Gap of a frustration-free condensate with 4 modes

N bosons with annihilators a, b, c, d have the Hamiltonian H/N, where H = B₁†B₁ + 2B₂†B₂ + 2B₃†B₃ + 3B₄†B₄ + 3B₅†B₅ + 3B₆†B₆ + B₇†B₇ and
B₁ = a² − 2ab
B₂ = a² − 4b²
B₃ = ab − 2b²
B₄ = ac − 2bc
B₅ = ad − 2bd
B₆ = 2ad − c²
B₇ = 4bd − c²
Bound the least nonzero level Δ as N → ∞.

All bounds are rounded outwards (lower ones down, upper ones up). The percentage width comes from the printed bounds.

H is a sum of positive terms hᵢⱼ, one for each pair of particles. On monomials in the creation operators it acts by differentiation, and is an integer matrix. It conserves n(c) + 2n(d). Two particles: H = [[6,−2,−16], [−4,6,−8], [−16,−4,80]] on a²,ab,b²; H = [[3,−6], [−6,12]] on ac,bc; H = [[15,−6,−12], [−6,28,−8], [−6,−4,8]] on ad,bd,c²; and H = 0 on any other pair. So a pair term has norm at most 83.63.

Upper bounds. A condensate φ on which every B vanishes has zero energy. Move one boson to an eigenvector of the weighted sum of ∇B∇Bᵀ/|φ|². That state is an eigenstate of H/N up to an error of order 1/√N, so each nonzero eigenvalue x is at least Δ. A search for condensates with low x gave these examples. By amplitudes a:b:c:d,
0:0:0:1 has [[15,−6,0,0], [−6,28,0,0], [0,0,0,0], [0,0,0,0]], x²(x² − 43x + 384) = 0, so Δ ≤ (43 − √313)/2 ≤ 12.6541.
2:1:0:0 has [[38,−76,0,0], [−76,152,0,0], [0,0,0,0], [0,0,0,64]]/5, x²(5x − 64)(x − 38) = 0, so Δ ≤ 64/5.
32:16:8:1 has [[9935,−19846,−96,384], [−19846,39708,−64,256], [−96,−64,1024,−4096], [384,256,−4096,16384]]/1345, so Δ ≤ 12.96.
2:1:2:1 has [[65,−106,−24,24], [−106,228,−16,16], [−24,−16,64,−64], [24,16,−64,64]]/10, x²(50x² − 2105x + 19712) = 0, so Δ ≤ 14.06.
2:1:4:4 has [[326,−268,−192,96], [−268,792,−128,64], [−192,−128,256,−128], [96,64,−128,64]]/37, x²(1369x² − 53206x + 477568) = 0, so Δ ≤ 14.07.

Lower bounds. H² sums products of pair terms that coincide (≥ 0), share one particle (T) or are disjoint (R ≥ 0). If T + tR ≥ κH for n particles and some fixed t, averaging over the n-subsets of N particles gives T + tR(n − 3)/(N − 3) ≥ κH(N − 2)/(n − 2). For large N the left side is at most H², so Δ ≥ κ/(n − 2). For n = 3, κ is the least generalized eigenvalue away from the zero mode. On the classes of connected states on which H acts:
a³,a²b,ab²,b³: H = [[18,−4,−16,0], [−12,18,−12,−48], [−48,−12,92,−24], [0,−16,−8,240]], T = [[240,−32,−352,576], [−96,832,−200,−8016], [−1056,−200,2728,−5520], [576,−2672,−1840,38496]], 13κ³ − 2602κ² + 85832κ − 607040 = 0, κ = 9.892
a²c,abc,b²c: H = [[12,−8,−16], [−16,21,−20], [−16,−10,104]], T = [[138,−54,−336], [−108,468,−1440], [−336,−720,4224]], 62κ² − 3393κ + 29376 = 0, κ = 10.78
a²d,abd,ac²,b²d,bc²: H = [[36,−8,−12,−16,0], [−16,49,−8,−20,−12], [−12,−4,14,0,−12], [−16,−10,0,136,−8], [0,−6,−12,−8,32]], T = [[858,−302,−308,−1232,368], [−604,1572,48,−2304,−488], [−308,24,258,368,−324], [−1232,−1152,368,10624,−1008], [368,−244,−324,−1008,776]], κ = 12.47
acd,bcd,c³: H = [[18,−12,−36], [−12,40,−24], [−6,−4,24]], T = [[306,−252,−540], [−252,808,−456], [−90,−76,384]], κ² − 36κ + 319 = 0, κ = 18 − √5
ad²,bd²,c²d: H = [[30,−12,−12], [−12,56,−8], [−12,−8,8]], T = [[522,−516,−132], [−516,1640,−152], [−132,−152,104]], κ² − 43κ + 384 = 0, κ = (43 − √313)/2
So Δ ≥ 9.89.
For n = 4, t = 1, κ is the least generalized eigenvalue away from the zero mode. On the worst classes of connected states on which H acts:
a⁴,a³b,a²b²,ab³,b⁴: H = [[36,−6,−16,0,0], [−24,36,−16,−48,0], [−96,−24,110,−30,−96], [0,−48,−20,258,−48], [0,0,−16,−12,480]], T + R = [[1176,−168,−880,768,1536], [−672,3000,−528,−9552,3840], [−5280,−792,8864,−6984,−47040], [3072,−9552,−4656,49752,−29760], [1536,960,−7840,−7440,192384]], κ = 25.80
a³c,a²bc,ab²c,b³c: H = [[27,−10,−16,0], [−30,36,−24,−48], [−48,−24,119,−42], [0,−16,−14,276]], T + R = [[762,−236,−736,1152], [−708,2218,−1844,−9888], [−2208,−1844,8848,−13296], [1152,−3296,−4432,56928]], κ = 26.05
a³d,a²bd,a²c²,ab²d,abc²,b³d,b²c²: H = [[63,−10,−12,−16,0,0,0], [−30,76,−8,−24,−12,−48,0], [−18,−4,26,0,−14,0,−16], [−48,−24,0,163,−8,−42,−12], [0,−12,−28,−8,44,0,−32], [0,−16,0,−14,0,324,−8], [0,0,−16,−6,−16,−12,136]], T + R = [[3354,−828,−760,−2016,416,1152,384], [−2484,5626,96,−3524,−908,−14112,1184], [−1140,48,924,592,−536,384,−784], [−6048,−3524,1184,19760,−960,−16656,−2768], [1248,−908,−1072,−960,2354,1296,−4232], [1152,−4704,256,−5552,432,83808,−3296], [576,592,−784,−1384,−2116,−4944,11856]], κ = 25.20
ad³,bd³,c²d²: H = [[45,−18,−12], [−18,84,−8], [−18,−12,8]], T + R = [[1566,−1548,−264], [−1548,4920,−304], [−396,−456,208]], κ² − 86κ + 1536 = 0, κ = 43 − √313
So Δ ≥ 12.6.

Lower bounds on Δ as n grows. Knabe's version uses only the n-particle gap ε and the pair term's norm, and the other columns are κ/(n − 2):
n | largest matrix | gap ε of H ≥ | Knabe (ε − 83.63)/(n − 2) | t = 0 | t = 1 | t = 100 | seconds
3 | 5 | 21.99 | none | 9.89 | 9.89 | 9.89 | 0.05
4 | 7 | 41.2 | none | 10.2 | 12.600 | 12.6540 | 0.07
5 | 9 | 58.44 | none | 10.4 | 12.6540 | 12.6540 | 0.09
7 | 15 | 83.75 | 0.024 | 10.8 | 12.6540 | 12.6540 | 0.1
10 | 26 | 121.7 | 4.75 | 11.2 | 12.6540 | 12.6540 | 0.2
15 | 51 | 184.9 | 7.79 | 11.65 | 12.6540 | 12.6540 | 0.4
25 | 126 | 311.5 | 9.90 | 12.04 | 12.6540 | 12.6540 | 2

So 12.6540 ≤ Δ ≤ 12.6541, a width of under 0.001% of the upper bound. A worst state (uncertified) at n = 25, t = 100 has mean composition 3:1:<1:96%, against 0:0:0:100% for the best condensate above.